A lower bound worked in full for singlet stannylene (SnH₂) with Sn–H1 at 2.1 Å, (4e, 4o)

The model geometry, chosen for the singlet, is C2v, with these bond lengths in Å: each Sn–H 1.78. Angle: H1–Sn–H2 90°. From there Sn–H1 is set to 2.1 Å, the pieces moving rigidly. H is the Coulomb Hamiltonian of 4 electrons in the 4 natural orbitals of a ¹A′ CASSCF/def2-TZVP (core potential on Sn) solution, with 10 inner orbitals (7 a′, 3 a″) kept full.

Orbitals (Cs labels; main atomic weights):
1 (a′): σ(Sn–H1); Sn 5s 47%, H1 1s 31%
2 (a′): mixed; Sn 5p 46%, Sn 5s 26%
3 (a″): Sn 5pπ
4 (a′): σ*(Sn–H1); Sn 5p 50%, H1 1s 43%

With E_pq = Σ_σ a†_pσ a_qσ, and leaving out the constant energy of the nuclei and inner orbitals, H = Σ h_pq E_pq + ½ Σ (pq|rs)(E_pq E_rs − δ_qr E_ps). The integrals below, rounded to whole millihartrees (mEh), define this finite model, whose lower bounds say nothing about the continuum. Those not related to them by permutation symmetry are zero.
h₁₁ = −1383, h₂₂ = −1200, h₃₃ = −1014, h₄₄ = −968, h₁₂ = −10, h₁₄ = 22, h₂₄ = −70
(11|11) = 372, (22|22) = 322, (33|33) = 382, (44|44) = 426, (11|22) = 314, (11|33) = 297, (11|44) = 368, (22|33) = 306, (22|44) = 324, (33|44) = 260
(12|12) = 89, (13|13) = 44, (14|14) = 73, (23|23) = 52, (24|24) = 84, (34|34) = 11
(11|12) = 35, (11|14) = −2, (11|24) = 50, (12|14) = 42, (12|22) = −2, (12|24) = 71, (12|33) = −66, (12|44) = 78, (13|23) = −42, (13|34) = −5, (14|22) = 23, (14|24) = 48, (14|33) = −30, (14|44) = 52, (22|24) = 14, (23|34) = −6, (24|33) = −35, (24|44) = 90

Enclose its lowest singlet energy E by a trial state and a certificate short enough to check.

Energy bounds are rounded outwards (lower ones down, upper ones up), and floors on eigenvalues and the certificate's constant are rounded down. Gaps come from the printed energies.

The determinant Φ with occupations |2200⟩ has E₀ = 2h₁₁ + 2h₂₂ + (11|11) + (22|22) + 4(11|22) − 2(12|12) = −3394. These orthogonal functions have its spin:
E₄₂²Φ/2, with coupling to Φ (24|24) = 84, lies −2h₂₂ + 2h₄₄ − (22|22) + (44|44) − 4(11|22) + 4(11|44) + 2(12|12) − 2(14|14) = 816 above it
E₄₁E₄₂Φ, with squared norm 2 and coupling to Φ 2(14|24) = 96
E₄₁²Φ/2, with coupling to Φ (14|14) = 73
E₃₂²Φ/2, with coupling to Φ (23|23) = 52
E₃₁E₃₂Φ, with squared norm 2 and coupling to Φ 2(13|23) = −84
On Φ and these, H − E₀ has the lower triangle [0; 84, 816; 96, −266, 1862; 73, 89, −192, 934; 52, 11, 0, 0, 454; −84, 0, 22, 0, 130, 1356]. The coefficients 1, −0.11, −0.07, −0.08, −0.12, 0.07 give E ≤ −3394 − 36.4726/1.0525 ≤ −3428.65. Full CI, which is numerically exact, gives E ≤ −3432.347, so the correlation energy E₀ − E is 38.347 mEh.

On 4 electrons, H is a sum over pairs of K = (h + h′)/3 + v, where h and h′ act on the pair's two electrons and v is their repulsion. A singlet has on average 3 singlet and 3 triplet pairs. Each costs at least K's lowest eigenvalue for its spin (the D condition). The normalized pair 11 has 2×(−1383)/3 + 372 = −550.0, and 12 has (−1383 − 1200)/3 + 314 ± 89. Here are K's blocks, as rounded lower triangles, each with a floor on its eigenvalues that was proved by exact elimination.
Singlet 11, 12, 14, 22, 24, 33, 44: [−550.0; 44.8, −458.0; 7.5, 68.7, −342.7; 89.0, −7.5, 100.4, −478.0; 59.4, 101.3, 122.7, −13.2, −314.7; 44.0, −59.4, −7.1, 52.0, −8.5, −294.0; 73.0, 67.9, 83.9, 84.0, 94.3, 11.0, −219.3] ≥ −647.9
Singlet 13, 23, 34: [−458.0; −111.3, −380.0; −27.7, −64.3, −389.7] ≥ −558.8
Triplet 12, 14, 24: [−636.0; −15.3, −488.7; 40.7, 26.7, −482.7] ≥ −649.1
Triplet 13, 23, 34: [−546.0; −27.3, −484.0; 17.7, 52.3, −411.7] ≥ −565.5
So E ≥ −3×647.9 − 3×649.1 = −3891.0, a gap of 1196% of the correlation energy.

Holes give the Q condition. The full shell has the Fock elements F₁₁ = −1383 + 372 + 2×314 − 89 + 2×297 − 44 + 2×368 − 73 = 741, F₂₂ = −1200 + 322 + 2×314 − 89 + 2×306 − 52 + 2×324 − 84 = 785, F₃₃ = −1014 + 382 + 2×297 − 44 + 2×306 − 52 + 2×260 − 11 = 987, F₄₄ = −968 + 426 + 2×368 − 73 + 2×324 − 84 + 2×260 − 11 = 1194, F₁₂ = 41, F₁₄ = −8 and F₂₄ = 28, and the energy tr(h + F) = −858. Its 4 holes have −F for h and the same repulsion, and form 3 singlet and 3 triplet pairs.
Singlet 11, 12, 14, 22, 24, 33, 44: [−122.0; 30.2, −105.7; 0.9, 82.7, −204.0; 89.0, −22.2, 100.4, −201.3; 59.4, 96.7, 112.3, 6.6, −251.7; 44.0, −59.4, −7.1, 52.0, −8.5, −276.0; 73.0, 67.9, 77.3, 84.0, 114.1, 11.0, −370.0] ≥ −460.9
Singlet 13, 23, 34: [−235.0; −121.7, −232.7; −32.3, −50.3, −456.0] ≥ −483.2
Triplet 12, 14, 24: [−283.7; −1.3, −350.0; 45.3, 16.3, −419.7] ≥ −436.4
Triplet 13, 23, 34: [−323.0; −37.7, −336.7; 22.3, 38.3, −478.0] ≥ −493.6
So E ≥ −858 − 3×483.2 − 3×493.6 = −3788.4, a gap of 929%.

Subtracting squares first does better. Let γ_pq = ⟨E_pq⟩ and Γ_pq,rs = Σ_στ ⟨a†_pσ a†_qτ a_sτ a_rσ⟩ = Γ_qp,sr = Γ_rs,pq in a real state, so that ⟨H⟩ = Σ h_pq γ_pq + ½ Σ (pr|qs) Γ_pq,rs. ‖B‖² is ⟨B†B⟩ summed over any spin components, P†_pq = a†_p↑a†_q↓ + a†_q↑a†_p↓ (one term if p = q), and σ_pq = a†_p σ a_q with Pauli's matrices.
s₁ = ‖P†₂₂ + 0.64P†₁₁ + 0.2P†₃₃ + 0.17P†₄₄‖² = 1.4785 − 0.4096γ₁₁ − γ₂₂ − 0.04γ₃₃ − 0.0289γ₄₄ + 0.2048Γ₁₁,₁₁ + 0.5Γ₂₂,₂₂ + 0.02Γ₃₃,₃₃ + 0.01445Γ₄₄,₄₄ + 0.64Γ₁₁,₂₂ + 0.128Γ₁₁,₃₃ + 0.1088Γ₁₁,₄₄ + 0.2Γ₂₂,₃₃ + 0.17Γ₂₂,₄₄ + 0.034Γ₃₃,₄₄
s₂ = ‖P†₁₁ + 0.81P†₁₂ + 0.69P†₂₄ + 0.21P†₄₄‖² = 3.3085 − 1.6561γ₁₁ − 1.1322γ₂₂ − 0.5202γ₄₄ − 1.62γ₁₂ − 1.1178γ₁₄ − 0.2898γ₂₄ + 0.5Γ₁₁,₁₁ + 0.6561Γ₁₂,₁₂ + 0.6561Γ₁₂,₂₁ + 0.4761Γ₂₄,₂₄ + 0.4761Γ₂₄,₄₂ + 0.02205Γ₄₄,₄₄ + 1.62Γ₁₁,₁₂ + 1.38Γ₁₁,₂₄ + 0.21Γ₁₁,₄₄ + 1.1178Γ₁₂,₂₄ + 1.1178Γ₁₂,₄₂ + 0.3402Γ₁₂,₄₄ + 0.2898Γ₂₄,₄₄
s₃ = ‖P†₁₄ + 0.93P†₂₂ + 0.55P†₁₁ + 0.16P†₄₄‖² = 3.193 − 1.3025γ₁₁ − 0.8649γ₂₂ − 1.0256γ₄₄ − 1.42γ₁₄ + 0.15125Γ₁₁,₁₁ + Γ₁₄,₁₄ + Γ₁₄,₄₁ + 0.43245Γ₂₂,₂₂ + 0.0128Γ₄₄,₄₄ + 1.1Γ₁₁,₁₄ + 0.5115Γ₁₁,₂₂ + 0.088Γ₁₁,₄₄ + 1.86Γ₁₄,₂₂ + 0.32Γ₁₄,₄₄ + 0.1488Γ₂₂,₄₄
s₄ = ‖P†₁₄ + 0.93P†₂₄ + 0.92P†₁₂ + 0.14P†₄₄‖² = 5.4422 − 1.8464γ₁₁ − 1.7113γ₂₂ − 1.8845γ₄₄ − 1.86γ₁₂ − 1.9912γ₁₄ − 2.1004γ₂₄ + 0.8464Γ₁₂,₁₂ + 0.8464Γ₁₂,₂₁ + Γ₁₄,₁₄ + Γ₁₄,₄₁ + 0.8649Γ₂₄,₂₄ + 0.8649Γ₂₄,₄₂ + 0.0098Γ₄₄,₄₄ + 1.84Γ₁₂,₁₄ + 1.7112Γ₁₂,₂₄ + 1.84Γ₁₂,₄₁ + 1.7112Γ₁₂,₄₂ + 0.2576Γ₁₂,₄₄ + 1.86Γ₁₄,₂₄ + 1.86Γ₁₄,₄₂ + 0.28Γ₁₄,₄₄ + 0.2604Γ₂₄,₄₄
s₅ = ‖P†₁₃ − 0.88P†₂₃‖² = 3.5488 − γ₁₁ − 0.7744γ₂₂ − 1.7744γ₃₃ + 1.76γ₁₂ + Γ₁₃,₁₃ + Γ₁₃,₃₁ + 0.7744Γ₂₃,₂₃ + 0.7744Γ₂₃,₃₂ − 1.76Γ₁₃,₂₃ − 1.76Γ₁₃,₃₂
s₆ = ‖σ₄₄ + 0.24σ₁₁‖² = 0.1728γ₁₁ + 3γ₄₄ − 0.1728Γ₁₁,₁₁ − 0.48Γ₁₄,₁₄ − 0.96Γ₁₄,₄₁ − 3Γ₄₄,₄₄
s₇ = ‖σ₁₃ − 0.51σ₂₃ + 0.23σ₃₂ − 0.16σ₃₁‖² = 0.0768γ₁₁ + 0.1587γ₂₂ + 3.7803γ₃₃ − 0.2208γ₁₂ − 2.0512Γ₁₃,₁₃ − 1.0256Γ₁₃,₃₁ − 0.626Γ₂₃,₂₃ − 0.313Γ₂₃,₃₂ + 0.96Γ₁₁,₃₃ − 1.8696Γ₁₂,₃₃ + 2.1872Γ₁₃,₂₃ + 1.0936Γ₁₃,₃₂ + 0.7038Γ₂₂,₃₃
s₈ = ‖P†₁₂ − 0.82P†₁₁ + 0.06P†₄₄ − 0.01P†₂₄‖² = 2.6762 − 1.6724γ₁₁ − 1.0001γ₂₂ − 0.0037γ₄₄ + 1.64γ₁₂ + 0.02γ₁₄ + 0.0012γ₂₄ + 0.3362Γ₁₁,₁₁ + Γ₁₂,₁₂ + Γ₁₂,₂₁ + 0.0001Γ₂₄,₂₄ + 0.0001Γ₂₄,₄₂ + 0.0018Γ₄₄,₄₄ − 1.64Γ₁₁,₁₂ + 0.0164Γ₁₁,₂₄ − 0.0492Γ₁₁,₄₄ − 0.02Γ₁₂,₂₄ − 0.02Γ₁₂,₄₂ + 0.12Γ₁₂,₄₄ − 0.0012Γ₂₄,₄₄
s₉ = ‖P†₁₂ − 0.79P†₁₄ − 0.16P†₂₄ + 0.13P†₄₄‖² = 3.3163 − 1.6241γ₁₁ − 1.0256γ₂₂ − 0.6666γ₄₄ − 0.2528γ₁₂ + 0.5254γ₁₄ + 1.6216γ₂₄ + Γ₁₂,₁₂ + Γ₁₂,₂₁ + 0.6241Γ₁₄,₁₄ + 0.6241Γ₁₄,₄₁ + 0.0256Γ₂₄,₂₄ + 0.0256Γ₂₄,₄₂ + 0.00845Γ₄₄,₄₄ − 1.58Γ₁₂,₁₄ − 0.32Γ₁₂,₂₄ − 1.58Γ₁₂,₄₁ − 0.32Γ₁₂,₄₂ + 0.26Γ₁₂,₄₄ + 0.2528Γ₁₄,₂₄ + 0.2528Γ₁₄,₄₂ − 0.2054Γ₁₄,₄₄ − 0.0416Γ₂₄,₄₄

In ⟨H⟩ − 73s₁ − 50s₂ − 66.2s₃ − 44s₄ − 71s₅ − 48.4s₆ − 21.2s₇ − 5s₈ − 6s₉, these coefficients change:
constant: −1.4785×73 − 3.3085×50 − 3.193×66.2 − 5.4422×44 − 3.5488×71 − 2.6762×5 − 3.3163×6 ≥ −1009.44
γ₁₁: −1383 + 0.4096×73 + 1.6561×50 + 1.3025×66.2 + 1.8464×44 + 71 − 0.1728×48.4 − 0.0768×21.2 + 1.6724×5 + 1.6241×6 ≈ −1023.71
γ₂₂: −1200 + 73 + 1.1322×50 + 0.8649×66.2 + 1.7113×44 + 0.7744×71 − 0.1587×21.2 + 1.0001×5 + 1.0256×6 ≈ −875.06
γ₃₃: −1014 + 0.04×73 + 1.7744×71 − 3.7803×21.2 ≈ −965.24
γ₄₄: −968 + 0.0289×73 + 0.5202×50 + 1.0256×66.2 + 1.8845×44 − 3×48.4 + 0.0037×5 + 0.6666×6 ≈ −930.25
γ₁₂: −20 + 1.62×50 + 1.86×44 − 1.76×71 + 0.2208×21.2 − 1.64×5 + 0.2528×6 ≈ 15.88
γ₁₄: 44 + 1.1178×50 + 1.42×66.2 + 1.9912×44 − 0.02×5 − 0.5254×6 ≈ 278.25
γ₂₄: −140 + 0.2898×50 + 2.1004×44 − 0.0012×5 − 1.6216×6 ≈ −42.83
Γ₁₁,₁₁: 186 − 0.2048×73 − 0.5×50 − 0.15125×66.2 + 0.1728×48.4 − 0.3362×5 ≈ 142.72
Γ₁₂,₁₂: 314 − 0.6561×50 − 0.8464×44 − 5 − 6 ≈ 232.95
Γ₁₂,₂₁: 89 − 0.6561×50 − 0.8464×44 − 5 − 6 ≈ 7.95
Γ₁₃,₁₃: 297 − 71 + 2.0512×21.2 ≈ 269.49
Γ₁₃,₃₁: 44 − 71 + 1.0256×21.2 ≈ −5.26
Γ₁₄,₁₄: 368 − 66.2 − 44 + 0.48×48.4 − 0.6241×6 ≈ 277.29
Γ₁₄,₄₁: 73 − 66.2 − 44 + 0.96×48.4 − 0.6241×6 ≈ 5.52
Γ₂₂,₂₂: 161 − 0.5×73 − 0.43245×66.2 ≈ 95.87
Γ₂₃,₂₃: 306 − 0.7744×71 + 0.626×21.2 ≈ 264.29
Γ₂₃,₃₂: 52 − 0.7744×71 + 0.313×21.2 ≈ 3.65
Γ₂₄,₂₄: 324 − 0.4761×50 − 0.8649×44 − 0.0001×5 − 0.0256×6 ≈ 261.99
Γ₂₄,₄₂: 84 − 0.4761×50 − 0.8649×44 − 0.0001×5 − 0.0256×6 ≈ 21.99
Γ₃₃,₃₃: 191 − 0.02×73 = 189.54
Γ₄₄,₄₄: 213 − 0.01445×73 − 0.02205×50 − 0.0128×66.2 − 0.0098×44 + 3×48.4 − 0.0018×5 − 0.00845×6 ≈ 354.7
Γ₁₁,₁₂: 70 − 1.62×50 + 1.64×5 = −2.8
Γ₁₁,₁₄: −4 − 1.1×66.2 = −76.82
Γ₁₁,₂₂: 89 − 0.64×73 − 0.5115×66.2 ≈ 8.42
Γ₁₁,₂₄: 84 − 1.38×50 − 0.0164×5 ≈ 14.92
Γ₁₁,₃₃: 44 − 0.128×73 − 0.96×21.2 ≈ 14.3
Γ₁₁,₄₄: 73 − 0.1088×73 − 0.21×50 − 0.088×66.2 + 0.0492×5 ≈ 48.98
Γ₁₂,₁₄: 100 − 1.84×44 + 1.58×6 = 28.52
Γ₁₂,₂₄: 142 − 1.1178×50 − 1.7112×44 + 0.02×5 + 0.32×6 ≈ 12.84
Γ₁₂,₃₃: −84 + 1.8696×21.2 ≈ −44.36
Γ₁₂,₄₁: 84 − 1.84×44 + 1.58×6 = 12.52
Γ₁₂,₄₂: 46 − 1.1178×50 − 1.7112×44 + 0.02×5 + 0.32×6 ≈ −83.16
Γ₁₂,₄₄: 96 − 0.3402×50 − 0.2576×44 − 0.12×5 − 0.26×6 ≈ 65.5
Γ₁₃,₂₃: −132 + 1.76×71 − 2.1872×21.2 ≈ −53.41
Γ₁₃,₃₂: −84 + 1.76×71 − 1.0936×21.2 ≈ 17.78
Γ₁₄,₂₂: 142 − 1.86×66.2 ≈ 18.87
Γ₁₄,₂₄: 156 − 1.86×44 − 0.2528×6 ≈ 72.64
Γ₁₄,₄₂: 96 − 1.86×44 − 0.2528×6 ≈ 12.64
Γ₁₄,₄₄: 104 − 0.32×66.2 − 0.28×44 + 0.2054×6 ≈ 71.73
Γ₂₂,₃₃: 52 − 0.2×73 − 0.7038×21.2 ≈ 22.48
Γ₂₂,₄₄: 84 − 0.17×73 − 0.1488×66.2 ≈ 61.74
Γ₂₄,₄₄: 180 − 0.2898×50 − 0.2604×44 + 0.0012×5 + 0.0416×6 ≈ 154.31
Γ₃₃,₄₄: 11 − 0.034×73 ≈ 8.52
Sharing each, unrounded, among its equal moments gives new integrals, and a new K.
Singlet 11, 12, 14, 22, 24, 33, 44: [−397.04; 1.76, −392.02; 11.27, 13.38, −368.51; 8.42, 0.91, 13.34, −391.63; 10.55, 11.21, 45.29, 9.70, −317.80; 14.30, −31.37, −7.07, 22.48, −8.49, −264.41; 48.98, 46.31, 116.30, 61.74, 99.02, 8.52, 89.24] ≥ −404.25
Singlet 13, 23, 34: [−398.76; −15.17, −345.49; 11.38, −48.14, −360.83] ≥ −403.36
Triplet 12, 14, 24: [−407.93; 0.86, −379.55; 1.62, 32.65, −361.77] ≥ −408.01
Triplet 13, 23, 34: [−388.24; −32.95, −352.80; −21.38, 36.14, −382.83] ≥ −407.96
So E ≥ −1009.44 − 3×404.25 − 3×408.01 = −3446.22, a gap of 36%, and with the short trial state −3446.22 ≤ E ≤ −3428.65.

What each square buys, with the weights optimized afresh each time:
square | E ≥ with those up to it | E ≥ with all but it
s₁ | −3750 | −3524.4
s₂ | −3690 | −3536.0
s₃ | −3594.1 | −3530.4
s₄ | −3547.4 | −3535.7
s₅ | −3504.3 | −3514.2
s₆ | −3479.4 | −3473.8
s₇ | −3463.7 | −3477.0
s₈ | −3453.0 | −3454.0
s₉ | −3443.5 | −3453.0

A semidefinite program over all squares of aa, a†a† and a†a (DQG) certifies −3432.724 (a gap of 0.98%, in 0.07 s). Adding T1 and T2′, the sums of two squares of cubic operators whose three-electron terms cancel, gives −3432.348 (exact but for rounding).